The 5dπ level of CB¹⁰⁺ at R = 1.5 bohr

An electron in ℝ³ has H = −½Δ − 6/r_A − 5/r_B in atomic units, with A and B fixed 1.5 apart. In ξ = (r_A+r_B)/1.5 and η = (r_B−r_A)/1.5, 5dπ has axial angular momentum m = 1, 2 nodes in ξ and one node in η. We enclose the 5dπ eigenvalue E.

Bounds are rounded outwards (lower ones down, upper ones up). Gaps and percentages come from the printed numbers, unless stated otherwise.

At R = 0 the level is the 5d state of charge 11, at −121/50. 4pπ and 5dπ never cross, so at large R they end at −9/8 (n = 4 on A) and −25/32 (n = 4 on B), 5dπ with parabolic numbers n₁ = 2, n₂ = 0.

With E = −(8/9)p², 2r_Ar_B(H−E) splits into
X = −∂(ξ²−1)∂ + 1/(ξ²−1) + p²(ξ²−1) − 16.5ξ on ξ > 1 and Y = −∂(1−η²)∂ + 1/(1−η²) + p²(1−η²) − 1.5η on |η| < 1.
Let α be X's third eigenvalue, and β Y's second. Both grow with p, and they cancel at the p of 5dπ. So any p and λ with α ≥ λ ≥ −β prove E ≥ −(8/9)p², and the reverse inequalities prove the reverse.

For a lower bound take p = 1.61 and λ = −7.5, and put ν = 16.5/2p = 825/161 and x = 3.22(ξ−1). Expand in Laguerre functions, f = √x e^(−x/2) Σ cₖLₖ⁽¹⁾(x), whose squared norms go as the binomials C(k+1,1). X is the diagonal 6.44(k+1) − ν(ν−1) − 16.5, plus D†D with D = x d/dx + x/2 − 664/161, minus 1.61/(x+6.44). D†D is a sum of squares that link neighbouring k. The last term is −1/4 plus more squares, since f²x/(x+6.44) is the minimum of (f−d)² + xd²/6.44 over a second series d with coefficients dₖ. Dropping the squares that reach k ≥ 4 can only lower X + 7.5. It leaves a diagonal tail ≥ 1.81 and this form, exact in the proof and rounded here:
−23.94c₀² − 35.01c₁² − 33.19c₂² − 18.49c₃² + (3.624c₀ + 2c₁)² + 2(2.624c₁ + 3c₂)² + 3(1.624c₂ + 4c₃)² + 0.25(c₀ − d₀)² + 0.5(c₁ − d₁)² + 0.75(c₂ − d₂)² + (c₃ − d₃)² + 0.07764(d₀ − d₁)² + 0.2329(d₁ − d₂)² + 0.4658(d₂ − d₃)².
Gaussian elimination, here and below on the exact form, gives the pivots 0.328 (d₀), −10.7 (c₀), 0.792 (d₁), −12.2 (c₁), 1.38 (d₂), 13.1 (c₂), 1.30 (d₃), 1.33 (c₃). Each negative one counts an eigenvalue under λ, and with 2 negative pivots, α ≥ −7.5.

On series Σ (2l+1)uₗPₗ⁽¹⁾(η) of associated Legendre functions, Y − 7.5 has the form Σ C(l+1,2)[(2l+1)(l²+l−9)uₗ² + 1.5(l+2)(uₗ−uₗ₊₁)² + 2.5921(l+2)(l+3)(uₗ−uₗ₊₂)²/(2l+3)]. Dropping the squares that reach l ≥ 6 leaves a tail ≥ 33 and this symmetric 5×5 band matrix:
l | diagonal | to l+1 | to l+2 | pivot
1 | −10.28 | −4.5 | −6.221 | −10.3
2 | −0.282 | −18 | −22.22 | 1.69
3 | 247.1 | −45 | −51.84 | 113
4 | 1147 | −90 | – | 317
5 | 3607 | – | – | 3453
With one negative pivot, β ≥ 7.5 and E ≥ −(8/9)(1.61)² ≥ −2.305.

For an upper bound keep every square, but set the coefficients with k ≥ 4 or l ≥ 6 to zero, which can only raise α and β. At p = 1.6, λ = −7.6 and ν = 165/32, X + 7.6 gives
−24.18c₀² − 35.56c₁² − 34.14c₂² − 19.92c₃² + (3.656c₀ + 2c₁)² + 2(2.656c₁ + 3c₂)² + 3(1.656c₂ + 4c₃)² + 4(0.6563c₃)² + 0.25(c₀ − d₀)² + 0.5(c₁ − d₁)² + 0.75(c₂ − d₂)² + (c₃ − d₃)² + 0.07813(d₀ − d₁)² + 0.2344(d₁ − d₂)² + 0.4688(d₂ − d₃)² + 0.7813d₃²,
with pivots 0.328 (d₀), −10.8 (c₀), 0.794 (d₁), −12.3 (c₁), 1.39 (d₂), 12.8 (c₂), 2.08 (d₃), −0.291 (c₃), so α < −7.6. Y − 7.6 gives Σ C(l+1,2)[(2l+1)(l²+l−9.1)uₗ² + 1.5(l+2)(uₗ−uₗ₊₁)² + 2.56(l+2)(l+3)(uₗ−uₗ₊₂)²/(2l+3)]:
l | diagonal | to l+1 | to l+2 | pivot
1 | −10.66 | −4.5 | −6.144 | −10.7
2 | −2.057 | −18 | −21.94 | −0.157
3 | 242.1 | −45 | −51.2 | 1759
4 | 1236 | −90 | – | 1774
5 | 3913 | – | – | 3911
With 2 negative pivots, β < 7.6 and E < −2.275.

Keeping N Laguerre and L Legendre terms, and tuning p, gives these bounds on E. The spreads are the distances between the two bounds on α, and on β, at the true p.
N | L | α spread | β spread | lower | upper | gap/(−E) | time
0 | 0 | – | – | −3.72 | none | – | 6 ms
4 | 3 | 0.08 | 1 | −2.45 | −2.28 | 7.4% | 8 ms
4 | 5 | 0.08 | 0.003 | −2.2962 | −2.2875 | 0.38% | 7 ms
5 | 5 | 0.0005 | 0.003 | −2.29510 | −2.29477 | 0.014% | 7 ms
6 | 7 | 2×10⁻⁵ | 9×10⁻⁷ | −2.2948118 | −2.2948100 | 7.8×10⁻⁵% | 8 ms
8 | 7 | 1×10⁻⁷ | 9×10⁻⁷ | −2.294811221 | −2.294811123 | 4.3×10⁻⁶% | 8 ms
The first row, with no squares, solves 12p + 8.25/p − 68.0625/p² = 12.25. With long cuts but one whole group of squares omitted, the bound is −3.24 without D†D (41% too low), −2.46 without p²(1−η²) (7.2% too low), −2.46 without 1.5(1−η) (7.2% too low) and −2.3032 without the differences of the dₖ (0.37% too low).

Uncertified, the eigenfunctions of X and Y for 5dπ have ⟨ξ⟩ = 2.590, ⟨ξ²⟩ = 9.390, ⟨η⟩ = −0.076 and ⟨η²⟩ = 0.432. So ⟨1/r_A⟩ = (4/3)(2.590 − 0.076)/(9.390 − 0.432) = 0.374, ⟨1/r_B⟩ = (4/3)(2.590 + 0.076)/(9.390 − 0.432) = 0.397. Their unrounded values give ⟨−½Δ⟩ = 1.93 and, by the virial theorem, dE/dR = 0.24.

Changing B's charge at R = 1.5, cuts that reach a gap of 0.01% before rounding give:
Z_B | p | N | L | E
0 | 0.90 | 6 | 6 | [−0.72004, −0.71999]
1.25 | 1.1 | 5 | 6 | [−1.0310, −1.0308]
2.5 | 1.3 | 5 | 6 | [−1.3974, −1.3973]
3.75 | 1.4 | 5 | 6 | [−1.8203, −1.8201]
5 | 1.6 | 5 | 6 | [−2.2949, −2.2947]